# Aronszajn's intermediate Hamiltonians, which keep a few squares of a positive perturbation: the π and unpaired electrons of the radical cation of methylenecyclopropene

C₄H₄⁺, the radical cation of methylenecyclopropene (SMILES C=C1C=C1, with its heavy atoms numbered from the left). Bond lengths in Å: C1–C2, C3–C4 1.34; C2–C3, C2–C4 1.43. We keep 3 electrons in 4 localized ROHF/6-31G orbitals of the doublet, and freeze the other 24. Filled in the mean field: 1 = π(C2–C3–C4). Half filled: 2 = p(C1). Empty: 3 = π*(C3–C4), 4 = π*(C1–C2). The exchange integrals (pq|pq) listed below are rounded up, to keep the repulsion positive.

H = Σ h_pq E_pq + ½ Σ (pq|rs) (E_pq E_rs − δ_qr E_ps), where E_pq = a†_p↑ a_q↑ + a†_p↓ a_q↓. It is defined by these rounded integrals, in units of 5 millihartree, with h_pq = h_qp and (pq|rs) = (qp|rs) = (rs|pq). Any others are zero.
h11 = −282, h22 = −222, h33 = −201, h44 = −198, h12 = −5, h14 = 10, h24 = 19
(11|11) = 84, (11|22) = 54, (11|33) = 85, (11|44) = 77, (22|22) = 91, (22|33) = 46, (22|44) = 74, (33|33) = 100, (33|44) = 66, (44|44) = 95
(12|12) = 7, (13|13) = 22, (14|14) = 16, (23|23) = 4, (24|24) = 16, (34|34) = 8
(11|12) = −5, (11|14) = −1, (11|24) = −13, (22|12) = 10, (22|14) = −7, (22|24) = 16, (33|12) = −12, (33|14) = 11, (33|24) = −14, (44|12) = 7, (44|14) = −17, (44|24) = −6
(12|14) = −8, (12|24) = 4, (13|23) = −8, (13|34) = 12, (14|24) = 2, (23|34) = −5

Proved bounds are rounded outwards, and the gaps between them come from the printed numbers. Means, estimates and other approximate numbers below are rounded one at a time, so a list of them can miss its exact total in the last digit, and one that shows as zero may just be small.

Let E be the lowest energy of 3 electrons in a doublet. The plan is to write H = B + V, where B's spectrum is known and V is positive, and then to keep just enough of V. We use the whole space to decide what to keep. But the proof needs V's action on only a few states, so it also works when there are infinitely many, provided that B has only finitely many levels, and no continuum, below E. Write n1 = E_11, T12 = E_12 + E_21 and so on.

## A trial state

H is small enough to diagonalize numerically, so we use the ground state and its energy to choose a short trial state, allowing up to nine configurations and 30 determinants in all. For an upper bound, mix these configurations, where |2↑00⟩ means a†_1↑ a†_1↓ a†_2↑ acting on the vacuum, and so on:
φ1 = |2↑00⟩
φ2 = |0↑20⟩
φ3 = |0↑02⟩
φ4 = |↑020⟩
φ5 = |020↑⟩
φ6 = |↑↑0↓⟩ − 2|↑↓0↑⟩ + |↓↑0↑⟩
φ7 = |↑002⟩
The determinant |2↑00⟩ has the energy −2·282 − 222 + 84 + 2·54 − 7 = −601. By the Slater–Condon rules, the lower triangle of ⟨φi|H + 601|φj⟩ is
φ1: 0
φ2: 22, 165
φ3: 16, 8, 210
φ4: 8, −21, 0, 165
φ5: 8, 5, −29, 0, 182
φ6: −12, 0, 12, −15, −30, 597
φ7: −2, 0, 7, 8, −4, 0, 156
Take ψ = 100 φ1 − 13 φ2 − 8 φ3 − 6 φ4 − 5 φ5 + 2 φ6 + 2 φ7. Then ⟨ψ|H + 601|ψ⟩ = −54215 and ⟨ψ|ψ⟩ = 10322, so E ≤ −601 − 54215/10322 ≤ −606.25.

## Choosing the solvable part

Taking V to be the whole repulsion would leave a lowest energy of about −799, which is far too low. So put only the repulsion of the density's fluctuation into V. That is ½ Σ (pq|rs) δE_pq δE_rs, with each δE measured from its mean in φ1, and an exact Cholesky factorization shows that it is a sum of squares. What it leaves of H is
−321.5 − 124.5 n1 − 82 n2 − 52 n3 − 37.5 n4 − 4.5 T12 + 2 T14 + 10.5 T24
Squaring a_p ± a_q and its adjoint bounds each ±T_pq by n_p + n_q, by 4 − n_p − n_q, and so by 2. Use the first if φ1 has fewer than two electrons in p and q, the second if it has more, and otherwise 2. Putting those squares into V too leaves
B = −343.5 − 120 n1 − 88 n2 − 52 n3 − 48 n4

From here on, measure energies from −601, so that the upper bound from ψ is −5.25. With the occupations written in a row, the lowest of B's 20 doublet levels are
−70.5 for 2100, −38.5 for 1200, −34.5 for 2010, −30.5 for 2001, −2.5 for 1110 (two states), 1.5 for 1101 (two states), 29.5 for 0210
Each square that we keep will have rank one, so adding it to B can lift only one level past a given energy. So a tight bound needs a square for each level of B below E. If no level lies between E and the energy of ψ, that is four squares.

## Keeping one square

Since V = H − B is positive, the Cauchy–Schwarz inequality gives V ≥ V|ψ⟩⟨ψ|V/⟨ψ|V|ψ⟩. More generally, for several states u,
V ≥ Σ V|u_j⟩ (S⁻¹)_jk ⟨u_k|V, with S_jk = ⟨u_j|V|u_k⟩,
because the difference is (1 − R)† V (1 − R), for R = Σ |u_j⟩ (S⁻¹)_jk ⟨u_k|V. Call B plus the right-hand side H′. It acts on each u just as H does, so it is best to start with a good trial state.
For the normalized ψ, V has a mean of about 61.3, and Vψ has a length of about 65.2, with 97% of its weight on 2100 and 2.0% on 0120, leaving out any smaller parts.

The lowest levels of H′ are now about −38.53, −34.50 and −30.53. In its lowest state, the part of V that has been left out has a mean of about 105.43.

## The second square

Let w be the lowest state of H′, normalized, and V′ the part of V that is left out. Adding a state χ to the u raises the energy of w by ⟨χ|V′|w⟩²/⟨χ|V′|χ⟩, but the lowest level can't rise past the present second one. For each new square, we evaluate that formula for every configuration of up to six determinants that the u don't already span. The leading candidates are those in the top three, either by that formula or by their weight in w. Here are the leading candidates out of 20 configurations, with computed values.

|2↑00⟩: weight 0.002 in w, raises its energy by 0.72, new lowest level −38.21
|200↑⟩: weight 0.000 in w, raises its energy by 0.16, new lowest level −38.52
|↑200⟩: weight 0.998 in w, raises its energy by 105.43, new lowest level −34.50
|↑↓0↑⟩ − |↓↑0↑⟩: weight 0.000 in w, raises its energy by 7.82, new lowest level −36.36
2|↑↑0↓⟩ − |↑↓0↑⟩ − |↓↑0↑⟩: weight 0.000 in w, raises its energy by 6.58, new lowest level −36.88

Take χ1 = |↑200⟩. For the normalized χ1, V has a mean of about 105.5, and Vχ1 has a length of about 114.0, with 86% of its weight on 1200, 11% on 1101 and 2.0% on 1002, leaving out any smaller parts.

The lowest levels of H′ are now about −34.50, −30.54 and −5.46. In its lowest state, the part of V that has been left out has a mean of about 102.50.

## The third square

|2↑00⟩: weight 0.000 in w, raises its energy by 0.00, new lowest level −34.50
|20↑0⟩: weight 1.000 in w, raises its energy by 102.50, new lowest level −30.54
|200↑⟩: weight 0.000 in w, raises its energy by 0.00, new lowest level −34.50
|↑↓↑0⟩ − |↓↑↑0⟩: weight 0.000 in w, raises its energy by 8.36, new lowest level −32.29
2|↑0↑↓⟩ − |↑0↓↑⟩ − |↓0↑↑⟩: weight 0.000 in w, raises its energy by 5.97, new lowest level −32.14

Take χ2 = |20↑0⟩. For the normalized χ2, V has a mean of about 102.5, and Vχ2 has a length of about 110.9, with 85% of its weight on 2010, 6.1% on 1110, 4.9% on 1011 and 2.1% on 0012, leaving out any smaller parts.

The lowest levels of H′ are now about −30.54, −5.58 and −5.46. In its lowest state, the part of V that has been left out has a mean of about 90.96.

## The fourth square

|2↑00⟩: weight 0.002 in w, raises its energy by 0.02, new lowest level −30.54
|200↑⟩: weight 0.996 in w, raises its energy by 90.96, new lowest level −5.58
|↑↓0↑⟩ − |↓↑0↑⟩: weight 0.000 in w, raises its energy by 0.50, new lowest level −30.41
|↑020⟩: weight 0.000 in w, raises its energy by 1.10, new lowest level −30.19
|002↑⟩: weight 0.000 in w, raises its energy by 4.02, new lowest level −28.54

Take χ3 = |200↑⟩. For the normalized χ3, V has a mean of about 91.5, and Vχ3 has a length of about 96.1, with 91% of its weight on 2001, 5.2% on 0021 and 1.6% on 1020, leaving out any smaller parts.

The lowest levels of H′ are now about −5.58, −5.47 and −5.15. In its lowest state, the part of V that has been left out has a mean of about 53.76.
The lowest level is now within about 12% of the upper bound, which is our rule for stopping.

## Proving the bound

Completing squares in two different orders shows that the number of levels of H′ below L is the number of levels of B below L, less the number of negative eigenvalues of the Weinstein–Aronszajn matrix
W_jk = S_jk + ⟨u_j|V (B − L)⁻¹ V|u_k⟩.
Take L = −5.59, which has four levels of B below it. With the states as written, and not normalized, the lower triangle of W is about
ψ: −2598
χ1: 131, −20.7
χ2: 0, 0, −0.700
χ3: −420, 35.5, 0, −228
Gaussian elimination in exact arithmetic, on the unrounded matrix, gives pivots of about −2598, −14, −0.70 and −146, of which four are negative. So H′ has no level below L, and E ≥ −601 − 5.59 = −606.59.

## Result

So −606.59 ≤ E ≤ −606.25 is proved for this Hamiltonian. The window is 0.34 wide (about 1.7 millihartree), against the 5.25 by which the upper bound lies below the mean-field determinant. Diagonalizing in floating point gives E ≈ −606.32, which isn't part of the proof.

# The same method for 4 electrons in 4 orbitals of formaldehyde oxide with its H4–C–O2–O3 dihedral at 85°

Formaldehyde oxide (CH₂O₂, SMILES C=[O+][O-], with its heavy atoms numbered from the left), turned about its C–O2 bond so that the dihedral H4–C–O2–O3 is 85° (from 0°). Bond lengths in Å: C–O2 1.25; C–H5 1.08. We keep 4 electrons in 4 localized RHF/6-31G orbitals, and freeze the other 20. Filled in the mean field: 1 = σ(C–H5), 2 = p(O2). Empty: 3 = π*(C–O2), 4 = σ*(C–H5). The exchange integrals (pq|pq) listed below are rounded up, to keep the repulsion positive.

H = Σ h_pq E_pq + ½ Σ (pq|rs) (E_pq E_rs − δ_qr E_ps), where E_pq = a†_p↑ a_q↑ + a†_p↓ a_q↓. It is defined by these rounded integrals, in millihartree, with h_pq = h_qp and (pq|rs) = (qp|rs) = (rs|pq). Any others are zero.
h11 = −2146, h22 = −2001, h33 = −1707, h44 = −1208, h12 = 84, h13 = 4, h14 = −108, h23 = 11, h24 = −16, h34 = −17
(11|11) = 713, (11|22) = 308, (11|33) = 463, (11|44) = 646, (22|22) = 788, (22|33) = 448, (22|44) = 314, (33|33) = 541, (33|44) = 444, (44|44) = 639
(12|12) = 4, (13|13) = 39, (14|14) = 159, (23|23) = 15, (24|24) = 15, (34|34) = 24
(11|12) = 8, (11|13) = −3, (11|14) = 14, (11|23) = 14, (11|24) = −32, (11|34) = 4, (22|12) = −14, (22|14) = 46, (22|23) = −36, (22|24) = 66, (22|34) = −9, (33|12) = −10, (33|13) = −1, (33|14) = 105, (33|23) = 4, (33|24) = 5, (33|34) = −3, (44|12) = 9, (44|13) = −3, (44|14) = −17, (44|23) = 11, (44|24) = −33, (44|34) = 3
(12|13) = 3, (12|14) = −15, (12|24) = −1, (12|34) = 3, (13|14) = 4, (13|24) = 2, (13|34) = 26, (14|23) = 5, (14|24) = 10, (23|24) = −6, (23|34) = 2

Let E be the lowest energy of 4 electrons in a singlet.

## A trial state

H is small enough to diagonalize numerically, so we use the ground state and its energy to choose a short trial state, allowing up to nine configurations and 30 determinants in all. For an upper bound, mix these configurations, where |↑↓02⟩ means a†_1↑ a†_2↓ a†_4↑ a†_4↓ acting on the vacuum, and so on:
φ1 = |2200⟩
φ2 = |0202⟩
φ3 = |0220⟩
φ4 = |↑↓02⟩ − |↓↑02⟩
φ5 = |2020⟩
φ6 = |2002⟩
The determinant |2200⟩ has the energy −2·2146 − 2·2001 + 713 + 788 + 4·308 − 2·4 = −5569. By the Slater–Condon rules, the lower triangle of ⟨φi|H + 5569|φj⟩ is
φ1: 0
φ2: 159, 1804
φ3: 39, 24, 1244
φ4: −20, 156, 0, 3406
φ5: 15, 0, 4, 0, 891
φ6: 15, 4, 0, 200, 24, 2479
Take ψ = 100 φ1 − 9 φ2 − 3 φ3 + φ4 − 2 φ5 − φ6. Then ⟨ψ|H + 5569|ψ⟩ = −157527 and ⟨ψ|ψ⟩ = 10097, so E ≤ −5569 − 157527/10097 ≤ −5584.6.

## Choosing the solvable part

Taking V to be the whole repulsion would leave a lowest energy of about −8321, which is far too low. So put only the repulsion of the density's fluctuation into V. That is ½ Σ (pq|rs) δE_pq δE_rs, with each δE measured from its mean in φ1, and an exact Cholesky factorization shows that it is a sum of squares. What it leaves of H is
−4234 − 561.5 n1 − 220 n2 − 194.5 n3 + 293.5 n4 + 70 T12 + T14 − 18.5 T23 + 42 T24 − 26 T34
Squaring a_p ± a_q and its adjoint bounds each ±T_pq by n_p + n_q, by 4 − n_p − n_q, and so by 2. Use the first if φ1 has fewer than two electrons in p and q, the second if it has more, and otherwise 2. Putting those squares into V too leaves
B = −4637 − 491.5 n1 − 150 n2 − 220.5 n3 + 267.5 n4

From here on, measure energies from −5569, so that the upper bound from ψ is −15.6. With the occupations written in a row, the lowest of B's 20 singlet levels are
−492 for 2020, −421.5 for 2110, −351 for 2200, −150.5 for 1120, −80 for 1210, −4 for 2011, 66.5 for 2101, 191 for 0220
Each square that we keep will have rank one, so adding it to B can lift only one level past a given energy. So a tight bound needs a square for each level of B below E. If no level lies between E and the energy of ψ, that is five squares.

## Keeping one square

For the normalized ψ, V has a mean of about 322, and Vψ has a length of about 349, with 91% of its weight on 2200 and 8.5% on 0202, leaving out any smaller parts.

The lowest levels of H′ are now about −491.8, −421.5 and −150.6. In its lowest state, the part of V that has been left out has a mean of about 1383.0.

## The second square

Here are the leading candidates out of 20 configurations, with computed values.

|2200⟩: weight 0.001 in w, raises its energy by 123.9, new lowest level −422.6
|2020⟩: weight 0.999 in w, raises its energy by 1382.9, new lowest level −421.6
|0202⟩: weight 0.000 in w, raises its energy by 0.1, new lowest level −491.8
|0022⟩: weight 0.000 in w, raises its energy by 15.6, new lowest level −484.4

Take χ1 = |2020⟩. For the normalized χ1, V has a mean of about 1383, and Vχ1 has a length of about 1403, with 97% of its weight on 2020, leaving out any smaller parts.

The lowest levels of H′ are now about −421.6, −153.0 and −80.0. In its lowest state, the part of V that has been left out has a mean of about 662.0.

## The third square

|2200⟩: weight 0.000 in w, raises its energy by 0.0, new lowest level −421.6
|2↑↓0⟩ − |2↓↑0⟩: weight 0.998 in w, raises its energy by 662.0, new lowest level −153.1
|↑2↓0⟩ − |↓2↑0⟩: weight 0.000 in w, raises its energy by 8.0, new lowest level −418.7
|↑↓20⟩ − |↓↑20⟩: weight 0.000 in w, raises its energy by 0.0, new lowest level −421.6
|0↑↓2⟩ − |0↓↑2⟩: weight 0.000 in w, raises its energy by 27.2, new lowest level −404.9

Take χ2 = |2↑↓0⟩ − |2↓↑0⟩. For the normalized χ2, V has a mean of about 666, and Vχ2 has a length of about 697, with 91% of its weight on 2110 and 5.2% on 0112, leaving out any smaller parts.

The lowest levels of H′ are now about −153.1, −88.0 and −22.3. In its lowest state, the part of V that has been left out has a mean of about 762.8.

## The fourth square

|2200⟩: weight 0.001 in w, raises its energy by 0.6, new lowest level −152.8
|↑2↓0⟩ − |↓2↑0⟩: weight 0.000 in w, raises its energy by 0.5, new lowest level −153.0
|↑↓20⟩ − |↓↑20⟩: weight 0.989 in w, raises its energy by 762.6, new lowest level −88.0
|0220⟩: weight 0.000 in w, raises its energy by 4.8, new lowest level −151.9
|0↑2↓⟩ − |0↓2↑⟩: weight 0.000 in w, raises its energy by 15.6, new lowest level −146.3

Take χ3 = |↑↓20⟩ − |↓↑20⟩. For the normalized χ3, V has a mean of about 780, and Vχ3 has a length of about 802, with 94% of its weight on 1120, 2.3% on 0121 and 1.6% on 2020, leaving out any smaller parts.

The lowest levels of H′ are now about −88.0, −22.4 and −5.3. In its lowest state, the part of V that has been left out has a mean of about 544.3.

## The fifth square

|2↑0↓⟩ − |2↓0↑⟩: weight 0.000 in w, raises its energy by 0.4, new lowest level −88.0
|20↑↓⟩ − |20↓↑⟩: weight 0.006 in w, raises its energy by 8.8, new lowest level −87.6
|↑2↓0⟩ − |↓2↑0⟩: weight 0.941 in w, raises its energy by 533.9, new lowest level −22.9
|02↑↓⟩ − |02↓↑⟩: weight 0.000 in w, raises its energy by 18.2, new lowest level −78.9

Take χ4 = |↑2↓0⟩ − |↓2↑0⟩. For the normalized χ4, V has a mean of about 577, and Vχ4 has a length of about 595, with 94% of its weight on 1210 and 3.8% on 0211, leaving out any smaller parts.

The lowest levels of H′ are now about −22.9, −6.6 and 62.5. In its lowest state, the part of V that has been left out has a mean of about 599.7.

## The sixth square

|2200⟩: weight 0.586 in w, raises its energy by 0.1, new lowest level −22.9
|2↑0↓⟩ − |2↓0↑⟩: weight 0.000 in w, raises its energy by 2.0, new lowest level −22.7
|20↑↓⟩ − |20↓↑⟩: weight 0.380 in w, raises its energy by 597.6, new lowest level −16.3
|↑↓↑↓⟩ − |↑↓↓↑⟩ − |↓↑↑↓⟩ + |↓↑↓↑⟩: weight 0.001 in w, raises its energy by 13.0, new lowest level −19.7
|0202⟩: weight 0.004 in w, raises its energy by 0.1, new lowest level −22.9

Take χ5 = |20↑↓⟩ − |20↓↑⟩. For the normalized χ5, V has a mean of about 1567, and Vχ5 has a length of about 1575, with 99% of its weight on 2011, leaving out any smaller parts.

The lowest levels of H′ are now about −16.3, 62.0 and 171.9. In its lowest state, the part of V that has been left out has a mean of about 1.8.
The lowest level is now within about 12% of the upper bound, which is our rule for stopping.

## Proving the bound

Take L = −16.4, which has five levels of B below it. With the states as written, and not normalized, the lower triangle of W is about
ψ: 46802
χ1: 2559, −2600
χ2: 5903, −129, −377
χ3: 2789, −1160, −14.9, −7408
χ4: −1410, −0.224, 1320, −351, −9286
χ5: −140963, −3972, −14644, 926, 193, 399309
Gaussian elimination in exact arithmetic, on the unrounded matrix, gives pivots of about 46802, −2739, −1047, −6924, −7181 and −6548, of which five are negative. So H′ has no level below L, and E ≥ −5569 − 16.4 = −5585.4.

## Result

So −5585.4 ≤ E ≤ −5584.6 is proved for this Hamiltonian. The window is 0.8 millihartree wide, against the 15.6 by which the upper bound lies below the mean-field determinant. Diagonalizing in floating point gives E ≈ −5584.9, which isn't part of the proof.